Lowest level of an octomino with repulsive and attractive walls

· A · ·
B C D ·
E F G H

In the union of these 8 unit squares, a particle has the energy ∫|∇ψ|² + ∮αψ², so that ∂ψ/∂n + αψ = 0 on the boundary. Here α = −1 along the bottom of EFGH, the left of A and the right of D; and α = 5 on every other wall. Bound the lowest eigenvalue λ, in the continuum, and decide its sign. Which shared edges matter most to the lower bound?

Bounds are rounded outwards (lower ones down, upper ones up). Gaps and losses come from the printed numbers.

A constant ψ gives λ ≤ (5×8 − 1×6)/8 = 17/4. Along a straight run of squares, the energy per unit probability is at least the lowest level of an interval with the same length and end coefficients.

direction | runs | length | α at the ends | level ≥
along x | A | 1 | −1, 5 | −0.436
along x | BCD | 3 | −1, 5 | −0.994
along x | EFGH | 4 | 5, 5 | 0.510
along y | ACF | 3 | −1, 5 | −0.994
along y | BE, DG | 2 | −1, 5 | −0.947
along y | H | 1 | −1, 5 | −0.436

No square's two runs are cheaper than C's, so slicing gives λ ≥ −1.988.

From above, try a piecewise bilinear ψ with these corner values:

 ·  0  0  ·  ·
 0  1  1  1  ·
 1  5  7  4  0
 3 15 19 14  3

Summed over A to H, ∫|∇ψ|² = (6 + 84 + 160 + 144 + 664 + 784 + 826 + 640)/6 = 1654/3 and ∫ψ² = (12 + 150 + 520 + 450 + 1612 + 5152 + 4768 + 1300)/36 = 3491/9. The integral of ψ² is 2242/3 where α = −1 and 44/3 where α = 5. So λ ≤ −1104/3491 ≤ −0.3162.

Hersch's method gives each shared edge its own number p, and adds p∫ψ² over that edge to the energy on one side and −p∫ψ² on the other, which changes nothing in total. Each square then separates into intervals with these Robin coefficients at their ends (α at walls), and λ is at least the lowest square's level. The table gives each interval's two coefficients and its ground state, with rounded constants and coordinates measured within the square, and adds up the exact levels, each rounded down.

square | x ends: ground state | y ends: ground state | level ≥
A | (−1, 5): sinh(0.660(1−x) + 0.13) | (−0.86, 5): sinh(0.260(1−y) + 0.052) | −0.436 − 0.068 = −0.504
B | (5, −0.81): sin(0.241x + 0.048) | (−1.05, 5): sinh(0.757(1−y) + 0.15) | 0.058 − 0.573 = −0.515
C | (0.81, 0.08): cos(0.853x − 0.76) | (−1.08, 0.86): cosh(1.11(1−y) + 1.0) | 0.727 − 1.233 = −0.506
D | (−0.08, −1): cosh(1.22x − 0.066) | (−0.4, 5): sin(0.992(1−y) + 0.20) | −1.490 + 0.983 = −0.507
E | (5, −0.63): sin(0.698x + 0.14) | (−1, 1.05): sinh(0.992(1−y) + 1.8) | 0.486 − 0.985 = −0.499
F | (0.63, −0.04): cos(0.685x − 0.74) | (−1, 1.08): sinh(0.988(1−y) + 1.6) | 0.469 − 0.976 = −0.507
G | (0.04, 0.86): cos(0.843x − 0.047) | (−1, 0.4): cosh(1.11(1−y) + 0.38) | 0.710 − 1.228 = −0.518
H | (−0.86, 5): sinh(0.260(1−x) + 0.052) | (−1, 5): sinh(0.660(1−y) + 0.13) | −0.068 − 0.436 = −0.504

Hence λ ≥ −0.518, set by G. Subdividing tightens this. Each row below uses the optimal p on its grid for the lower bound, and Rayleigh–Ritz with piecewise biquadratic functions for the upper one. The best trial state's kinetic energy is 1.54. Graded parts grow as 1:3:5:… from both ends.

parts per side | numbers p | functions | lower | upper | gap/kinetic energy | time
1 | 9 | 47 | −0.509 | −0.436 | 4.7% | 7 ms
2 equal | 50 | 157 | −0.481 | −0.447 | 2.2% | 20 ms
4 graded | 228 | 569 | −0.4616 | −0.4529 | 0.56% | 30 ms
8 graded | 968 | 2161 | −0.4563 | −0.4539 | 0.16% | 90 ms
16 graded | 3984 | 8417 | −0.45475 | −0.45416 | 0.038% | 0.4 s

The attraction pulls λ below zero, which the bilinear trial state is the first to prove.

The undivided squares give −0.5089 with optimal p. Here one edge at a time is held at p = 0, a plain Neumann cut, and the others are re-optimized.

edge | size of its best p | λ ≥ | loss
G–H | 0.86 | −0.8253 | 0.3164
E–F | 0.64 | −0.7178 | 0.2089
C–F | 1.08 | −0.6428 | 0.1339
D–G | 0.40 | −0.5631 | 0.0542
B–E | 1.05 | −0.5447 | 0.0358
B–C | 0.81 | −0.5282 | 0.0193
A–C | 0.86 | −0.5268 | 0.0179
F–G | 0.04 | −0.5171 | 0.0082
C–D | 0.08 | −0.5092 | 0.0003